Raising a lower bound with dressed operators: 8 electrons in 6 orbitals of cyanic acid with its C–N bond stretched to 2.85 Å

Cyanic acid (CHNO, SMILES OC#N), with its C–N bond stretched from 1.14 to 2.85 Å. It lies in the xy plane. We keep 8 electrons in 6 atom-centred combinations of RHF/def2-SVP orbitals, and freeze the other 14. They are 1 = s(N), 2 = s(C), 3 = pz(N), 4 = p(C), 5 = p(N), 6 = p′(N).

Let a_p and b_p remove an up and a down electron from orbital p, and E_pq = a_p†a_q + b_p†b_q. Then H = Σ h_pq E_pq + ½ Σ (pq|rs) (E_pq E_rs − δ_qr E_ps) is defined by these rounded integrals, with h_pq = h_qp and (pq|rs) = (qp|rs) = (rs|pq). Any others are set to zero. That can drop small repulsion integrals. With that and the rounding, this H is only a model of the active space. Energies are in millihartree.
h11 = −3952, h22 = −2698, h33 = −3453, h44 = −2226, h55 = −3398, h66 = −3588, h12 = −13, h14 = −2, h15 = −16, h16 = 89, h24 = −18, h25 = 4, h26 = −4, h45 = 25, h46 = 1, h56 = 7
(11|11) = 672, (11|22) = 209, (11|33) = 646, (11|44) = 183, (11|55) = 630, (11|66) = 675, (22|22) = 638, (22|33) = 205, (22|44) = 549, (22|55) = 209, (22|66) = 217, (33|33) = 669, (33|44) = 180, (33|55) = 588, (33|66) = 629, (44|44) = 571, (44|55) = 187, (44|66) = 188, (55|55) = 637, (55|66) = 614, (66|66) = 733
(13|13) = 133, (15|15) = 128, (16|16) = 137, (24|24) = 100, (35|35) = 33, (36|36) = 35, (45|45) = 2, (56|56) = 34
(11|15) = −2, (11|24) = 2, (11|25) = −2, (11|26) = 9, (11|45) = −7, (22|12) = −6, (22|15) = 4, (22|16) = −33, (22|26) = 3, (22|45) = −12, (22|56) = −2, (33|24) = 2, (33|25) = −2, (33|26) = 8, (33|45) = −6, (44|12) = −6, (44|15) = 4, (44|16) = −24, (44|24) = 4, (44|26) = 3, (44|45) = −15, (55|15) = 3, (55|16) = −3, (55|24) = 3, (55|25) = −2, (55|26) = 8, (55|45) = −7, (66|12) = 2, (66|16) = −2, (66|24) = 2, (66|25) = −2, (66|26) = 10, (66|45) = −7
(12|16) = 3, (14|15) = −2, (14|24) = −2, (15|24) = 5, (16|26) = 3, (24|25) = −2, (24|56) = −2

E₀ is the lowest energy of this finite-basis H for 8 electrons with total spin 0. ⟨H⟩ is linear in the moments γ_pq = ⟨E_pq⟩ and Γ(pq|rs) = ⟨E_pq E_rs⟩ − δ_qr γ_ps, the spin-free one- and two-electron reduced density matrices (RDMs). As H is real, we can take the state to be real, with γ_pq = γ_qp and Γ(pq|rs) = Γ(rs|pq) = Γ(qp|sr). Minimizing ⟨H⟩ over all values of the moments that meet a chosen set of necessary conditions is a semidefinite program, and gives a lower bound (the variational 2-RDM method, or bootstrap).

Our operators are the excitations E_pq, the triplet excitations M_pq = √6 b_p†a_q, the singlet pairs S_pq = b_q a_p + b_p a_q, the triplet pairs T_pq = √6 a_q a_p, the hole pairs S† and T†, and c_p = √2 a_p and c†. The square roots only clear fractions. Averaging a state over all directions of its spin leaves γ and Γ unchanged, so we always do so, for trial states too. Then γ and Γ determine the averages of our operators' products. Normal ordering gives
⟨E_pq†E_rs⟩ = δ_pr γ_qs + Γ(qp|rs)
⟨M_pq†M_rs⟩ = 3δ_pr γ_qs − Γ(qp|rs) − 2Γ(qs|rp)
⟨S_pq†S_rs⟩ = Γ(pr|qs) + Γ(ps|qr)
⟨T_pq†T_rs⟩ = Γ(pr|qs) − Γ(ps|qr)
⟨c_p†c_q⟩ = γ_pq
For holes, replace γ_pq by 2δ_pq − γ_pq, and add 2δ_pq w_rs + 2δ_rs w_pq − δ_ps w_rq − δ_rq w_ps to each Γ(pq|rs), where w = δ − γ.

The N-representability conditions that we impose are:
- Sum rules, two for the number of electrons and one for the total spin: Σ γ_pp = 8, Σ_r Γ(pq|rr) = 7γ_pq and Σ_r Γ(pr|rq) = −2γ_pq.
- Box bounds: 0 ≤ γ_pp ≤ 2, 0 ≤ Γ(pp|qq) ≤ 4, and any other γ is within ±1 and Γ within ±2.
- ⟨A†A⟩ ≥ 0 for each single operator A above.
- The square O†O has ⟨O†O⟩ ≥ 0 for every real combination O of the operators in a chosen basis, so that their moment matrix ⟨A†B⟩ is positive semidefinite. It has a block for each type of operator, and the constant 1 counts as type E. Complete blocks give the P (S, T), Q (S†, T†) and G (E, M) conditions.

This H is small enough to diagonalize, so we do that first. To make a trial state, we take the main kets of the exact lowest state, and optimize and round their amplitudes. This trial state, which we don't normalize, gives an upper bound. In its kets, pq creates the singlet pair a_p†b_q† + a_q†b_p†, and pp creates a_p†b_p†.
ψ = 100|11 22 33 45⟩ − 49|11 22 45 66⟩ − 45|11 22 33 46⟩ + 22|11 22 33 55⟩ + 18|11 22 46 55⟩ + 12|11 22 33 44⟩ − 11|11 22 55 66⟩ − 11|11 26 33 45⟩ − 7|11 22 44 66⟩ − 7|22 33 45 66⟩ − 5|11 22 33 56⟩ − 4|11 26 33 44⟩ − 3|11 24 33 66⟩ − 3|11 33 44 55⟩ + 3|22 33 46 55⟩ − 2|11 24 33 56⟩ + 2|11 24 55 66⟩ + |16 22 33 45⟩
Its energy is U ≈ −15317.952, and its correlation energy, counted from the determinant of its most occupied natural orbitals, is 180. The orbitals hold 1.99, 1.98, 1.64, 0.99, 0.90 and 0.50 electrons. By the gap we mean U minus the lower bound, and by a gain or loss a rise or fall of the lower bound. We also solve with complete blocks beforehand, and use that bound and E₀ to judge our progress and decide when to stop.

We start with the operators that act only within orbitals {1, 2, 4, 6}:
Block E: 1, E11, E12, E14, E16, E21, E22, E24, E26, E41, E42, E44, E46, E61, E62, E64, E66
Block M: M11, M12, M14, M16, M21, M22, M24, M26, M41, M42, M44, M46, M61, M62, M64, M66
Block S: S11, S12, S14, S16, S22, S24, S26, S44, S46, S66
Block S†: S11†, S12†, S14†, S16†, S22†, S24†, S26†, S44†, S46†, S66†
Block T: T12, T14, T16, T24, T26, T46
Block T†: T12†, T14†, T16†, T24†, T26†, T46†
Block c: all but c3 and c5
Block c†: all but c3† and c5†
The bound is then −16355.

The solver's cost grows with the size of the moment matrix, so here we add dressed operators: fixed combinations of up to 5 terms, each of which takes only one row. To find candidates, we take the matrix that each block would have if it were complete, as 1 − θ times its value at the minimizer plus θ times its value in ψ. We search it for small submatrices with a negative eigenvalue, and round the lowest eigenvectors of the most promising. There are three ways to use each: imposing only its own square, adding it to the basis as one operator, so that it can mix with the others in its block, and adding each of its terms separately. Each way includes the one before. At each step we try each candidate as one operator, and keep the one that gains most. Afterwards we compare the three ways for the winner and a random sample of the others. Choices are made before rounding, and ties or very near ties are broken arbitrarily. Gains, losses and computed bounds follow from the rounded gaps, so a very small gain or loss shows as zero. Moments, matrix entries, weights and other diagnostics are each rounded from unrounded values, so they can disagree in the last digits, or show as zero when small. Numbers are computed in floating point unless they are called proved. Proved bounds are rounded outwards, and the windows between them come from the printed numbers, as do percentages. By the minimizer we mean the optimal moments, taken near their analytic centre if they aren't unique.

The dual solution is a certificate: it writes ⟨H⟩ as the bound plus nonnegative terms, such as weighted squares. A term's slack is its value in ψ, so the slacks add up to the gap and show where the bound, or ψ, falls short. In a tight certificate, an operator's square can therefore have a large weight only if the operator nearly annihilates ψ. A certificate's split into squares isn't unique, so squares that we quote in different places can come from different splits.

Step 1. The gap is 1037. We try 30 candidates, and show 5.
Slack in each block or other part of the certificate, leaving out any that rounds to zero: box bounds 988, single operators 21, E 12, M 3, S 2, S† 10, T† 1.
Terms with most slack, taking at most one from each block: 133(2 + Γ(13|13)) has 273; 128(2 + Γ(15|15)) has 254; 34(2 + Γ(56|56)) has 68.
The off-diagonal moments that lower the minimizer's energy most, relative to ψ, are Γ(13|13) = −2 (0.05 in ψ; coefficient 133 in ⟨H⟩, counting every term with this moment), Γ(15|15) = −2 (−0.02 in ψ; coefficient 128 in ⟨H⟩), Γ(16|61) = −1.00 (−0.49 in ψ; coefficient 137 in ⟨H⟩) and Γ(56|56) = −2 (0.00 in ψ; coefficient 34 in ⟨H⟩).
The minimizer has Γ(13|13) = −2 (0.05 in ψ; coefficient 133 in ⟨H⟩), Γ(15|15) = −2 (−0.02 in ψ; coefficient 128 in ⟨H⟩), Γ(35|35) = −2 (−0.11 in ψ; coefficient 33 in ⟨H⟩), γ11 = 2.00, γ33 = 1, γ55 = 1.02, Γ(11|11) = 2.00, Γ(33|33) = 0 and Γ(55|55) = 0.04. For O = S11† + S33† + S55†,
⟨O†O⟩ = [4 − 4γ11 + 2Γ(11|11)] + [4 − 4γ33 + 2Γ(33|33)] + [4 − 4γ55 + 2Γ(55|55)] + 4Γ(13|13) + 4Γ(15|15) + 4Γ(35|35) = 0.00 + 0.00 + 0.00 − 8.00 − 8.00 − 8.00 = −24.00, against 1.0 in ψ.
θ | O | ⟨O†O⟩ | in ψ | gain from its square | as one operator | as separate terms
0.7 | M25 + 0.7 M26 − 0.6 M22 + 0.3 M55 | −24 | 0.2 | 11 | 21 | 45
0 | S33† + S55† + 0.8 S11† + 0.8 S66† | −34 | 0.4 | 309 | 713 | 729
0 | S11† + S33† + S55† | −24 | 1.0 | 293 | 713 | 729
0.7 | T36 + 0.7 T35 | −4.4 | 0.24 | 2 | 2 | 2
0 | T25† − T26† | −7.2 | 0.03 | 12 | 14 | 14
We keep S33† + S55† + 0.8 S11† + 0.8 S66†. To see why S33† and S66† go together, note that S33†|11 22 45 66⟩ = S66†|11 22 33 45⟩. These kets have amplitudes −49 and 100 in ψ, so they cancel in S33† + 0.49 S66†. Its square averages to 0.085 in ψ, against 0.73 for S33† alone.

Step 2. The gap is 324. We try 31 candidates, and show 5.
The minimizer has Γ(22|56) = 2 (−0.48 in ψ; coefficient −4 in ⟨H⟩), γ56 = −1 (−0.24 in ψ; coefficient 14 in ⟨H⟩), γ55 = 1.02, γ66 = 1.01, Γ(22|55) = 2.02, Γ(22|66) = 2.00, Γ(25|52) = −1.01, Γ(25|62) = 1.38 and Γ(26|62) = −0.99. For O = M25 + M26,
⟨O†O⟩ = [3γ55 − 2Γ(22|55) − Γ(25|52)] + [3γ66 − 2Γ(22|66) − Γ(26|62)] + 2[3γ56 − 2Γ(22|56) − Γ(25|62)] = 0.03 + 0.02 − 16.76 = −16.71, against less than 0.1 in ψ.
θ | O | ⟨O†O⟩ | in ψ | gain from its square | as one operator | as separate terms
0.7 | E15 − 0.7 E14 + 0.7 E24 | −5.6 | 0.01 | 14 | 90 | 90
0 | M25 + M26 | −17 | <0.1 | 10 | 43 | 43
0.7 | S66 − 0.9 S44 − 0.8 S55 + 0.6 S33 | −17 | 0.7 | 4 | 9 | 9
0.7 | S11† − 0.9 S55† − 0.8 S15† − 0.7 S45† | −31 | 1.1 | 22 | 29 | 72
0 | c2† + 0.8 c5† − 0.6 c6† | −1.0 | 0.91 | 12 | 21 | 21
We keep E15 − 0.7 E14 + 0.7 E24. Since E24 puts an electron into the nearly full s(C), it nearly annihilates ψ, and its square averages to only 0.0065 there.

Step 3. The gap is 233.8. We try 29 candidates, and show 5.
The minimizer has γ56 = −1 (−0.24 in ψ; coefficient 14 in ⟨H⟩), γ45 = 1 (0.30 in ψ; coefficient 50 in ⟨H⟩), γ22 = 1.99, γ24 = 0.01, γ25 = 0.57, γ26 = −0.07, γ44 = 0.99, γ46 = −0.01, γ55 = 1.02 and γ66 = 1.01. For O = c5 − 0.7 c4 + 0.7 c6 − 0.2 c2,
⟨O†O⟩ = γ55 + 0.49γ44 + 0.49γ66 + 0.04γ22 − 1.4γ45 + 1.4γ56 − 0.4γ25 − 0.98γ46 + 0.28γ24 − 0.28γ26 = 2.08 (diagonal) − 3.00 (cross terms) = −0.92, against 1.1 in ψ.
θ | O | ⟨O†O⟩ | in ψ | gain from its square | as one operator | as separate terms
0 | E44 − E45 | −4.0 | 1.9 | 32.0 | 34.2 | 34.2
0 | E24 − E25 + 0.9 E55 − 0.8 E52 + 0.7 E42 | −25 | 2.3 | 14.6 | 28.9 | 81.5
0.7 | E24 − E25 | −6.0 | 0.01 | 7.9 | 40.9 | 40.9
0.7 | M25 − 0.8 M22 + 0.5 M26 − 0.5 M45 + 0.4 M42 | −33 | 0.5 | 20.7 | 30.7 | 53.1
0 | c5 − 0.7 c4 + 0.7 c6 − 0.2 c2 | −0.92 | 1.1 | 8.9 | 12.1 | 12.1
We keep E24 − E25. Since E25 puts an electron into the nearly full s(C), it nearly annihilates ψ, and its square averages to only 0.012 there.

Step 4. The gap is 192.9. We try 28 candidates, and show 5.
Terms with most slack: 16(2 − Γ(44|45)) has 30; 40(1 − γ45) has 28.
The minimizer has Γ(33|45) = −2 (0.48 in ψ; coefficient −12 in ⟨H⟩) and Γ(44|45) = 2 (0.10 in ψ; coefficient −30 in ⟨H⟩). For A = E44, B = E45, C = E54 and D = E33,
⟨A†A⟩ = γ44 + Γ(44|44) = 0.97
⟨A†B⟩ = γ45 + Γ(44|45) = 3, ⟨B†B⟩ = γ55 + Γ(45|54) = 1.03
⟨A†C⟩ = Γ(44|45) = 2, ⟨B†C⟩ = Γ(45|45) = −2, ⟨C†C⟩ = γ44 + Γ(45|54) = 0.95
⟨A†D⟩ = Γ(33|44) = 1.91, ⟨B†D⟩ = Γ(33|45) = −2, ⟨C†D⟩ = Γ(33|45) = −2, ⟨D†D⟩ = γ33 + Γ(33|33) = 1.95
So O = A − B − 0.9C − 0.8D has ⟨O†O⟩ = −18, against 4.2 in ψ.
θ | O | ⟨O†O⟩ | in ψ | gain from its square | as one operator | as separate terms
0 | E44 − E45 − 0.9 E54 − 0.8 E33 | −18 | 4.2 | 14.8 | 41.5 | 117.4
0 | E44 − E45 − 0.9 E54 | −10 | 3.2 | 21.5 | 34.3 | 81.8
0 | M25 + M26 | −16 | <0.1 | 15.8 | 23.8 | 23.8
0 | S44 − 0.8 S45 + 0.8 S55 − 0.6 S66 − 0.5 S33 | −23 | 0.9 | 5.0 | 9.4 | 53.9
0.7 | S11† + S33† − 0.9 S44† − 0.8 S55† + 0.8 S66† | −33 | 1.2 | 7.0 | 15.5 | 15.5
We keep E44 − E45 − 0.9 E54 − 0.8 E33. Note that E44|11 22 33 45⟩ = 0.5 E33|11 22 33 45⟩. So this ket of ψ is annihilated by E44 − 0.5 E33. Its square averages to 0.21 in ψ, against 1.0 for E44 alone.

Step 5. The gap is 151.4. We try 25 candidates, and show 6.
The minimizer has Γ(24|65) = 2 (0.00 in ψ; coefficient −4 in ⟨H⟩), γ44 = 0.98, γ66 = 1.00, Γ(24|42) = −0.95 and Γ(56|65) = −1.00. For O = E24 − E56,
⟨O†O⟩ = [γ44 + Γ(24|42)] + [γ66 + Γ(56|65)] − 2Γ(24|65) = 0.03 + 0.00 − 4.00 = −3.97, against 0.31 in ψ.
θ | O | ⟨O†O⟩ | in ψ | gain from its square | as one operator | as separate terms
0 | E24 − E65 − 0.8 E33 + 0.7 E54 − 0.6 E66 | −17 | 2.5 | 9.7 | 24.0 | 104.3
0 | E24 − E56 | −4.0 | 0.31 | 8.0 | 35.6 | 35.6
0 | M55 − 0.9 M15 − 0.8 M51 − 0.8 M65 − 0.6 M56 | −53 | 7.6 | 7.4 | 16.2 | 72.4
0 | T45 + T46 | −7.5 | 0.93 | 5.8 | 11.0 | 11.0
0.7 | T36 + 0.8 T35 − 0.2 T34 | −6.0 | 0.32 | 3.7 | 3.7 | 5.9
0 | c5† + 0.7 c4† − 0.7 c6† | −0.87 | 1.5 | 6.4 | 9.8 | 9.8
We keep E24 − E56.

Step 6. The gap is 115.8. We try 29 candidates, and show 5.
Terms with most slack: 55(1 − γ45) has 39; 6.0(2 − Γ(16|55)) has 12.
The minimizer has Γ(13|13) = −2 (0.05 in ψ; coefficient 133 in ⟨H⟩), γ11 = 2.00, γ33 = 1.12 and Γ(13|31) = −1.12. For O = E13 + 0.8 E31,
⟨O†O⟩ = [γ33 + Γ(13|31)] + 0.64[γ11 + Γ(13|31)] + 1.6Γ(13|13) = 0.00 + 0.56 − 3.20 = −2.64, against 0.32 in ψ.
θ | O | ⟨O†O⟩ | in ψ | gain from its square | as one operator | as separate terms
0.7 | E55 + 0.9 E15 − 0.9 E16 + 0.9 E24 − 0.6 E33 | −15 | 0.5 | 14.8 | 30.9 | 30.9
0 | E13 + 0.8 E31 | −2.6 | 0.32 | 8.2 | 8.2 | 9.8
0 | S13† − S35† | −7.3 | 0.16 | 4.8 | 4.8 | 5.7
0.7 | T13† − T36† | −4.0 | 0.06 | 0.0 | 0.0 | 0.0
0 | c2† + 0.8 c5† + 0.6 c4† | −0.31 | 0.87 | 0.6 | 2.0 | 2.0
We keep E55 + 0.9 E15 − 0.9 E16 + 0.9 E24 − 0.6 E33. Note that E55|11 22 33 45⟩ = 0.5 E33|11 22 33 45⟩. So this ket of ψ is annihilated by E55 − 0.5 E33. Its square averages to 0.41 in ψ, against 1.0 for E55 alone.

Step 7. The gap is 84.9. We try 27 candidates, and show 6.
Slack by part: box bounds 50, single operators 4, E 22, M 1, S 3, S† 3, T† 2.
Terms with most slack: 55(1 − γ45) has 39; the square of E44 + 0.84 E22 + 0.1 E26 − 2.4 + … with weight 199 has 13.
The minimizer has Γ(13|13) = −2 (0.05 in ψ; coefficient 133 in ⟨H⟩), γ11 = 2.00, γ33 = 1.97 and Γ(13|31) = −1.97. For O = E13 + E31,
⟨O†O⟩ = [γ33 + Γ(13|31)] + [γ11 + Γ(13|31)] + 2Γ(13|13) = 0.00 + 0.03 − 4.00 = −3.97, against 0.47 in ψ.
θ | O | ⟨O†O⟩ | in ψ | gain from its square | as one operator | as separate terms
0 | E13 + E31 | −4.0 | 0.47 | 9.9 | 9.9 | 10.0
0.7 | M33 − M56 − 0.9 M65 − 0.7 M55 + 0.6 M54 | −46 | 2.2 | 1.4 | 4.4 | 9.5
0 | S33† + 0.8 S11† + 0.8 S66† + 0.7 S44† − 0.6 S55† | −24 | 0.8 | 7.2 | 20.9 | 20.9
0.7 | S33† + 0.8 S11† + 0.7 S66† + 0.6 S44† − 0.5 S55† | −21 | 0.6 | 8.1 | 20.9 | 20.9
0.7 | T45 + 0.9 T46 − 0.3 T25 + 0.2 T24 | −6.3 | 1.1 | 0.2 | 0.3 | 5.9
0.7 | T45 + 0.8 T46 | −4.4 | 0.67 | 0.2 | 0.2 | 0.2
We keep S33† + 0.8 S11† + 0.8 S66† + 0.7 S44† − 0.6 S55†.

If a square averages to −v at the minimizer, forcing it up to zero should raise the bound by about kv²/2, where k is its stiffness. A new operator often gains more than that, since it allows other squares too. One extra solve gives the stiffness of every square: 1/k = gᵀ(∇²Φ)⁻¹g, where g is the gradient of that average with respect to the independent moments, and Φ = −μ Σ log det is the interior-point solver's barrier, summed over the blocks and scalar inequalities, at the central path's point with μ = gap/200. These estimates can be a poor guide, so we leave them out at steps where box bounds account for much of the gap.

Step 8. The gap is 64.0. We try 26 candidates, and show 6.
The minimizer has Γ(45|46) = −1.80 (0.00 in ψ; coefficient 0 in ⟨H⟩) and Γ(24|54) = 1.16 (0.00 in ψ; coefficient 0 in ⟨H⟩). For A = S44†, B = S56† and C = S25†,
⟨A†A⟩ = 4 − 4γ44 + 2Γ(44|44) = 0.08
⟨A†B⟩ = 2Γ(45|46) = −3.60, ⟨B†B⟩ = 2 − γ55 − γ66 + Γ(55|66) + Γ(56|65) = 1.01
⟨A†C⟩ = 2Γ(24|54) = 2.32, ⟨B†C⟩ = −γ26 + Γ(25|56) + Γ(26|55) = 0.21, ⟨C†C⟩ = 2 − γ22 − γ55 + Γ(22|55) + Γ(25|52) = 0.08
So O = A + 0.7B − 0.6C has ⟨O†O⟩ = −7.4, against 0.39 in ψ.
θ | O | ⟨O†O⟩ | in ψ | k | kv²/2 | gain from its square | as one operator | as separate terms
0 | E46 + E54 − 0.9 E45 − 0.9 E64 + 0.8 E24 | −12 | 6.1 | 0.016 | 1.2 | 0.5 | 41.0 | 41.0
0.7 | E35 + E36 − 0.4 E34 + 0.4 E63 | −4.7 | 0.16 | 0.10 | 1.1 | 0.3 | 0.3 | 0.9
0 | M45 + 0.8 M46 − 0.7 M54 − 0.7 M64 + 0.6 M24 | −22 | 2.6 | 0.0080 | 1.9 | 0.8 | 8.5 | 11.2
0 | M46 − M54 | −10 | 0.9 | 0.026 | 1.3 | 0.5 | 3.6 | 3.6
0 | M45 − 0.4 M44 | −0.64 | 0.19 | 14 | 2.9 | 4.1 | 6.3 | 6.3
0 | S44† + 0.7 S56† − 0.6 S25† | −7.4 | 0.39 | 0.068 | 1.9 | 0.6 | 1.2 | 2.2
We keep E46 + E54 − 0.9 E45 − 0.9 E64 + 0.8 E24.

Step 9. The gap is 23.04. We try 25 candidates, and show 5.
The minimizer has γ25 = 0.26 (−0.03 in ψ; coefficient 8 in ⟨H⟩), γ22 = 1.941, γ26 = −0.21, γ55 = 0.79, γ56 = −0.54 and γ66 = 0.47. For O = c2† + 0.3 c5† − 0.2 c6†,
⟨O†O⟩ = [2 − γ22] + 0.09[2 − γ55] + 0.04[2 − γ66] − 0.6γ25 + 0.4γ26 + 0.12γ56 = 0.059 + 0.109 + 0.061 − 0.156 − 0.084 − 0.065 = −0.076, against 0.11 in ψ.
θ | O | ⟨O†O⟩ | in ψ | k | kv²/2 | gain from its square | as one operator | as separate terms
0.7 | S55 + S66 + 0.3 S33 | −2.2 | 0.21 | 1.0 | 2.4 | 2.68 | 3.80 | 4.22
0 | S35† + S36† | −1.1 | 0.07 | 0.32 | 0.19 | 0.25 | 0.25 | 0.26
0.7 | S35† + 0.9 S36† + 0.8 S23† | −1.8 | 0.07 | 0.048 | 0.08 | 0.00 | 0.00 | 1.93
0 | T26† + 0.3 T56† | −0.25 | 0.23 | 41 | 1.3 | 1.15 | 2.54 | 2.54
0 | c2† + 0.3 c5† − 0.2 c6† | −0.076 | 0.11 | 370 | 1.1 | 1.01 | 1.57 | 1.57
We keep S55 + S66 + 0.3 S33. Note that S66|11 22 45 66⟩ = S33|11 22 33 45⟩. These kets have amplitudes −49 and 100 in ψ, so they cancel in S66 + 0.49 S33. Its square averages to 0.16 in ψ, against 0.66 for S66 alone.

Step 10. The gap is 19.24. We try 25 candidates, and show 5.
Terms with most slack: the square of E44 + 0.76 E22 − 0.13 E25 − 2.36 + … with weight 230 has 7.0.
The minimizer has Γ(45|64) = 0.33 (−0.41 in ψ; coefficient 0 in ⟨H⟩) and Γ(45|66) = 0.77 (0.13 in ψ; coefficient −14 in ⟨H⟩). For A = T45, B = T46 and C = T56,
⟨A†A⟩ = Γ(44|55) − Γ(45|54) = 0.14
⟨A†B⟩ = Γ(44|56) − Γ(45|64) = −0.71, ⟨B†B⟩ = Γ(44|66) − Γ(46|64) = 0.79
⟨A†C⟩ = Γ(45|56) − Γ(46|55) = −0.31, ⟨B†C⟩ = Γ(45|66) − Γ(46|65) = 0.85, ⟨C†C⟩ = Γ(55|66) − Γ(56|65) = 0.70
So O = A + 0.9B − 0.4C has ⟨O†O⟩ = −0.75, against 0.73 in ψ.
θ | O | ⟨O†O⟩ | in ψ | k | kv²/2 | gain from its square | as one operator | as separate terms
0 | M25 − M33 | −2.1 | 0.02 | 0.58 | 1.3 | 1.43 | 2.59 | 3.03
0 | M33 − 0.7 M25 − 0.5 M45 − 0.5 M54 | −3.4 | 0.14 | 0.21 | 1.2 | 1.52 | 1.80 | 5.54
0.7 | M33 − 0.8 M25 − 0.6 M45 − 0.2 M55 | −3.4 | 0.06 | 0.30 | 1.7 | 2.11 | 2.57 | 4.19
0 | S35† + 0.9 S34† | −1.4 | 0.20 | 1.0 | 1.0 | 1.02 | 1.02 | 1.26
0 | T45 + 0.9 T46 − 0.4 T56 | −0.75 | 0.73 | 0.75 | 0.21 | 0.18 | 0.18 | 0.26
We keep M25 − M33.

Step 11. The gap is 16.65. We try 21 candidates, and show 5.
The minimizer has Γ(45|64) = 0.46 (−0.41 in ψ; coefficient 0 in ⟨H⟩). For A = T45, B = T46 and C = T56,
⟨A†A⟩ = Γ(44|55) − Γ(45|54) = 0.14
⟨A†B⟩ = Γ(44|56) − Γ(45|64) = −0.90, ⟨B†B⟩ = Γ(44|66) − Γ(46|64) = 0.75
⟨A†C⟩ = Γ(45|56) − Γ(46|55) = −0.18, ⟨B†C⟩ = Γ(45|66) − Γ(46|65) = 0.75, ⟨C†C⟩ = Γ(55|66) − Γ(56|65) = 0.69
So O = A + 0.9B − 0.4C has ⟨O†O⟩ = −1.2, against 0.73 in ψ.
θ | O | ⟨O†O⟩ | in ψ | k | kv²/2 | gain from its square | as one operator | as separate terms
0 | E24 − E65 − 0.8 E66 + 0.7 E55 − 0.4 E33 | −1.5 | 0.35 | 0.65 | 0.73 | 0.51 | 1.73 | 1.73
0.7 | E24 + 0.6 E55 − 0.6 E65 − 0.4 E33 − 0.4 E66 | −0.79 | 0.086 | 3.0 | 0.94 | 0.69 | 1.73 | 1.73
0 | M56 − 0.9 M33 + 0.8 M45 + 0.7 M46 + 0.5 M55 | −5.4 | 0.80 | 0.045 | 0.66 | 0.57 | 1.13 | 2.41
0 | T45 + 0.9 T46 − 0.4 T56 | −1.2 | 0.73 | 0.81 | 0.58 | 0.36 | 0.37 | 0.42
0.7 | T25† + 0.6 T45† − 0.3 T46† | −0.32 | 0.007 | 11 | 0.56 | 0.47 | 1.04 | 1.15
We keep E24 − E65 − 0.8 E66 + 0.7 E55 − 0.4 E33. The sum E33 + E66 counts the electrons in pz(N) and p′(N) together, and that number fluctuates much less than its parts: its variance is 0.17 in ψ, against 0.60 for E33 alone.

Step 12. The gap is 14.92. We try 19 candidates, and show 5.
Slack by part: single operators 0.9, E 10.5, M 0.6, S 1.6, S† 1.1, T† 0.2.
The minimizer has Γ(34|53) = −0.60 (−0.24 in ψ; coefficient 0 in ⟨H⟩), Γ(33|45) = 0.03 (0.48 in ψ; coefficient −12 in ⟨H⟩), γ33 = 1.62, γ44 = 0.92, Γ(33|33) = 1.62, Γ(44|55) = 0.98 and Γ(45|54) = 0.80. For O = M33 − M54,
⟨O†O⟩ = [3γ33 − 3Γ(33|33)] + [3γ44 − 2Γ(44|55) − Γ(45|54)] + 2[Γ(33|45) + 2Γ(34|53)] = 0.00 + 0.00 − 2.34 = −2.34, against 0.44 in ψ.
θ | O | ⟨O†O⟩ | in ψ | k | kv²/2 | gain from its square | as one operator | as separate terms
0 | E23 − 0.2 E63 + 0.1 E43 | −0.038 | 0.027 | 250 | 0.18 | 0.14 | 0.14 | 0.17
0 | M33 − M54 | −2.3 | 0.44 | 0.19 | 0.50 | 0.57 | 0.87 | 1.29
0.7 | M33 − 0.7 M54 − 0.5 M45 + 0.2 M64 | −2.5 | 0.05 | 0.14 | 0.44 | 0.53 | 0.61 | 1.70
0 | T46 + 0.8 T45 − 0.7 T56 | −0.48 | 0.83 | 0.90 | 0.10 | 0.11 | 0.12 | 0.15
0 | T35† − 0.8 T36† + 0.6 T34† | −0.53 | 0.75 | 0.9 | 0.13 | 0.14 | 0.14 | 0.16
We keep M33 − M54.

Step 13. The gap is 14.05. We try 22 candidates, and show 5.
Terms with most slack: the square of E44 + 0.82 E22 − 0.12 E45 − 2.55 + … with weight 303 has 5.1; the square of S44 + 0.09 S55 + 0.06 S26 + 0.04 S66 + … with weight 38 has 1.5.
The minimizer has Γ(35|63) = −0.03 (0.30 in ψ; coefficient 0 in ⟨H⟩) and Γ(34|53) = −0.11 (−0.24 in ψ; coefficient 0 in ⟨H⟩). For A = E35, B = E34, C = E36 and D = E63,
⟨A†A⟩ = γ55 + Γ(35|53) = 0.15
⟨A†B⟩ = γ45 + Γ(34|53) = 0.28, ⟨B†B⟩ = γ44 + Γ(34|43) = 0.20
⟨A†C⟩ = γ56 + Γ(35|63) = −0.24, ⟨B†C⟩ = γ46 + Γ(34|63) = 0.10, ⟨C†C⟩ = γ66 + Γ(36|63) = 0.38
⟨A†D⟩ = Γ(35|36) = 0, ⟨B†D⟩ = Γ(34|36) = 0.04, ⟨C†D⟩ = Γ(36|36) = −0.60, ⟨D†D⟩ = γ33 + Γ(36|63) = 1.55
So O = A − 0.8B + 0.8C + 0.3D has ⟨O†O⟩ = −0.61, against 0.22 in ψ.
θ | O | ⟨O†O⟩ | in ψ | k | kv²/2 | gain from its square | as one operator | as separate terms
0 | E35 − 0.8 E34 + 0.8 E36 + 0.3 E63 | −0.61 | 0.22 | 0.089 | 0.02 | 0.00 | 0.00 | 0.22
0.7 | E35 + E36 − 0.7 E34 + 0.5 E63 | −0.63 | 0.15 | 0.033 | 0.01 | 0.00 | 0.00 | 0.22
0 | M56 + 0.9 M46 − 0.4 M33 + 0.2 M52 | −0.88 | 1.0 | 0.43 | 0.17 | 0.16 | 0.31 | 1.12
0 | S44 − 0.2 S45 | −0.058 | 0.013 | 280 | 0.47 | 0.51 | 1.07 | 1.07
0 | T46 − 0.9 T56 | −0.49 | 0.66 | 1.8 | 0.22 | 0.17 | 0.20 | 0.20
We keep S44 − 0.2 S45. Note that S44|11 22 33 44⟩ = S45|11 22 33 45⟩. These kets have amplitudes 12 and 100 in ψ, so they cancel in S44 − 0.12 S45. Its square averages to 0.0038 in ψ, against 0.030 for S44 alone.

Step 14. The gap is 12.98. We try 19 candidates, and show 4.
θ | O | ⟨O†O⟩ | in ψ | k | kv²/2 | gain from its square | as one operator | as separate terms
0 | S45 + 0.8 S33 | −2.8 | 3.8 | 0.062 | 0.24 | 0.17 | 0.87 | 0.87
0.7 | S33† + 0.6 S45† + 0.4 S66† + 0.3 S55† | −4.1 | 0.60 | 0.12 | 1.0 | 0.46 | 0.84 | 0.84
0 | S24† − 0.8 S25† | −0.14 | 0.016 | 110 | 1.1 | 0.70 | 1.64 | 1.64
0.7 | T25† − 0.9 T24† − 0.7 T26† + 0.3 T45† − 0.3 T46† | −0.42 | 0.007 | 19 | 1.7 | 1.44 | 2.28 | 2.62
We keep T25† − 0.9 T24† − 0.7 T26† + 0.3 T45† − 0.3 T46†.

With 14 dressed operators, the bound is −15328.65 and the gap is 10.70. We stop here to keep the program small. The operators' squares alone would leave a gap of 643, and their separate terms (18 new operators) would leave 9.06.
For comparison, a greedy search with up to 14 plain operators picks these, with the gap after each: S33† and S55† → 308; E15 → 218.1; E56 → 176.6; S45 → 138.8; E54 → 98.1; E33 → 67.4; E25 → 35.7; E45 → 21.39; S55 → 17.86; T25† → 14.59; T45† → 12.81; S56† → 11.40; S33 → 10.07.

Completing every block, which gives all of P, Q and G, would leave a gap of 5.44. Adding the T1 and T2 conditions as well, ⟨O†O + OO†⟩ ≥ 0 for every cubic O, would leave 1.051.

The sum-of-squares certificate for the conditions that we chose, rounded to rational numbers and verified in exact arithmetic, proves E₀ ≥ −15328.65. These are some of its main squares:
weight | operator | slack
315 | E44 + 0.83 E22 + 0.09 E54 − 2.67 + … | 3.1
192 | S11† + 0.16 S66† + 0.15 S55† + 0.15 S33† + … | 0.4
178 | S24† − 0.05 S46† + … | 0.1
52 | T24† + 0.16 T46† − 0.15 T25† + 0.07 T14† + … | 0.1
14 | E26 − 0.26 E25 + 0.24 E22 − 0.21 E14 + … | 1.2
6.6 | S33† + 0.8 S11† + 0.56 S66† + 0.51 S55† + … | 0.05

With the trial state, we have proved −15328.65 ≤ E₀ ≤ −15317.95, a window of 10.70, or 5.9% of ψ's correlation energy. Our earlier diagonalization gave E₀ ≈ −15318.67, so the lower bound is off by 9.98 and the upper by 0.72.